24 particles with the Coulomb repulsion 1/r in a periodic 3D cell

24 identical classical particles lie in a periodic cell of volume 24, which is a cube. They and their images interact by v(r) = 1/r, in a uniform neutralizing background. Enclose e₀, the least value of the energy per particle e.

Bounds are rounded outwards (lower ones down, upper ones up). Gaps come from the printed bounds.

The edges are 2.884, 2.884, 2.884, and the wave exp(2πik·x) with indices (n₁ n₂ n₃) has k² = q/8.32, where q = n₁² + n₂² + n₃². Take Ewald's split v = s + w with s = erfc(√π r)/r, and let a hat denote the Fourier transform. Then e = b + ½ Σ s(r) + ½ Σ m ŵ(k). The first sum is over a particle's partners and images, averaged over particles, and the second over k ≠ 0, with m = |Σ exp(2πik·x)|²/576. The constant is b = [−ŝ(0) − w(0)]/2 = −1.5. Both sums are nonnegative, and a particle's own images give 5.01×10⁻¹³, so e₀ ≥ −1.5000.

A Bravais lattice fits if its reciprocal basis has integer indices with determinant ±24. The best found are:
basis | q | first three r (partners) | ½ Σ s | ½ Σ m ŵ | e, at most
(2 −1 2) (0 3 0) (1 −1 −3) | 9, 9, 11 | 1.02 (2), 1.14 (8), 1.178 (2) | 0.028160 | 0.031571 | −1.44026
(2 −1 −2) (0 3 0) (1 0 3) | 9, 9, 10 | 1.02 (2), 1.034 (2), 1.14 (4) | 0.03004340 | 0.03310661 | −1.43684
(2 0 −2) (1 1 3) (1 3 −1) | 8, 11, 11 | 1.02 (4), 1.178 (6), 1.317 (4) | 0.030304 | 0.033822 | −1.43587
(1 −2 −2) (3 0 0) (1 2 −2) | 9, 9, 9 | 1.02 (4), 1.075 (2), 1.226 (4) | 0.03170 | 0.03503 | −1.4332
The best of 304 numerical descents is lower by 0.00022. A particle's nearest partners average 6 at 1.08 and 6 at 1.18, and its verified energy gives e₀ ≤ −1.44048.

Following Delsarte and Yudin, move a function g(x) = Σ g_k cos(2πk·x)/24 from the first sum to the second. Both stay nonnegative if g lies below s summed over images and g_k ≥ −ŵ(k), and the bound rises by [g₀ − g(0)]/2. Linear programs find g, and Taylor bounds on boxes prove the inequality. Gaps are relative to the 0.0595 between b and the upper bound. Unused waves have g_k = 0, so their ½ Σ m ŵ is dropped, which is listed for the best trial on the same scale. The relaxed (dual) optimum can give an unused wave an impossible m ≤ −0.002, and the first with k² < 5.5 is named.
q up to | waves | lower bound | gap | dropped | violated | seconds
3 | 26 | −1.4920 | 87% | 53% | m(2 0 0) = −0.67 | 0.1
6 | 80 | −1.4760 | 60% | 53% | m(2 2 0) = −0.17 | 0.3
10 | 146 | −1.4683 | 47% | 33% | m(3 2 2) = −0.12 | 0.4
20 | 388 | −1.44583 | 9.0% | under 0.1% | m(3 3 2) = −0.086 | 0.4
30 | 738 | −1.44505 | 7.7% | under 0.1% | m(5 2 2) = −0.064 | 1.4
40 | 1044 | −1.44495 | 7.5% | under 0.1% | m(4 4 3) = −0.048 | 1.2
So −1.44495 ≤ e₀ ≤ −1.44048.

Some waves of the best certificate, with m averaged over those related by symmetry (uncertified; 0 means zero within the solvers' tolerance):
indices | number | q | k | ŵ | ŵ + g_k | m, relaxed | m, trial
(1 0 0) | 6 | 1 | 0.347 | 1.82 | 1.83 | 0 | 0
(1 1 0) | 12 | 2 | 0.490 | 0.622 | 0.618 | 0 | 0
(1 1 1) | 8 | 3 | 0.600 | 0.284 | 0.270 | 0 | 0
(2 0 0) | 6 | 4 | 0.693 | 0.146 | 0.125 | 0 | 0
(2 1 0) | 24 | 5 | 0.775 | 0.0802 | 0.0604 | 0 | 0
(2 1 1) | 24 | 6 | 0.849 | 0.0458 | 0.0271 | 0 | 0
(2 2 0) | 12 | 8 | 0.981 | 0.0161 | 0.0029 | 0 | 0.13
(2 2 1) | 24 | 9 | 1.040 | 0.00984 | 0 | 0.064 | 0
(3 0 0) | 6 | 9 | 1.040 | 0.00984 | 0 | 0.029 | 0
(3 1 0) | 24 | 10 | 1.096 | 0.00607 | 0 | 0.097 | 0
(3 1 1) | 24 | 11 | 1.150 | 0.00378 | 0 | 0.19 | 0.38
(2 2 2) | 8 | 12 | 1.201 | 0.00238 | 0 | 0.34 | 0.25
(3 2 0) | 24 | 13 | 1.250 | 0.00150 | 0 | 0.093 | 0
(3 2 1) | 48 | 14 | 1.297 | 0.000957 | 0 | 0.0014 | 0
Over all waves, and from unrounded values, the trial's ½ Σ (ŵ + g_k) m is 51% of the gap, with 49% from (2 2 0), and its pairs' s − g is the rest.

The infinite bcc crystal has e = −1.44423. That lies within the enclosure, so no frustration is proved.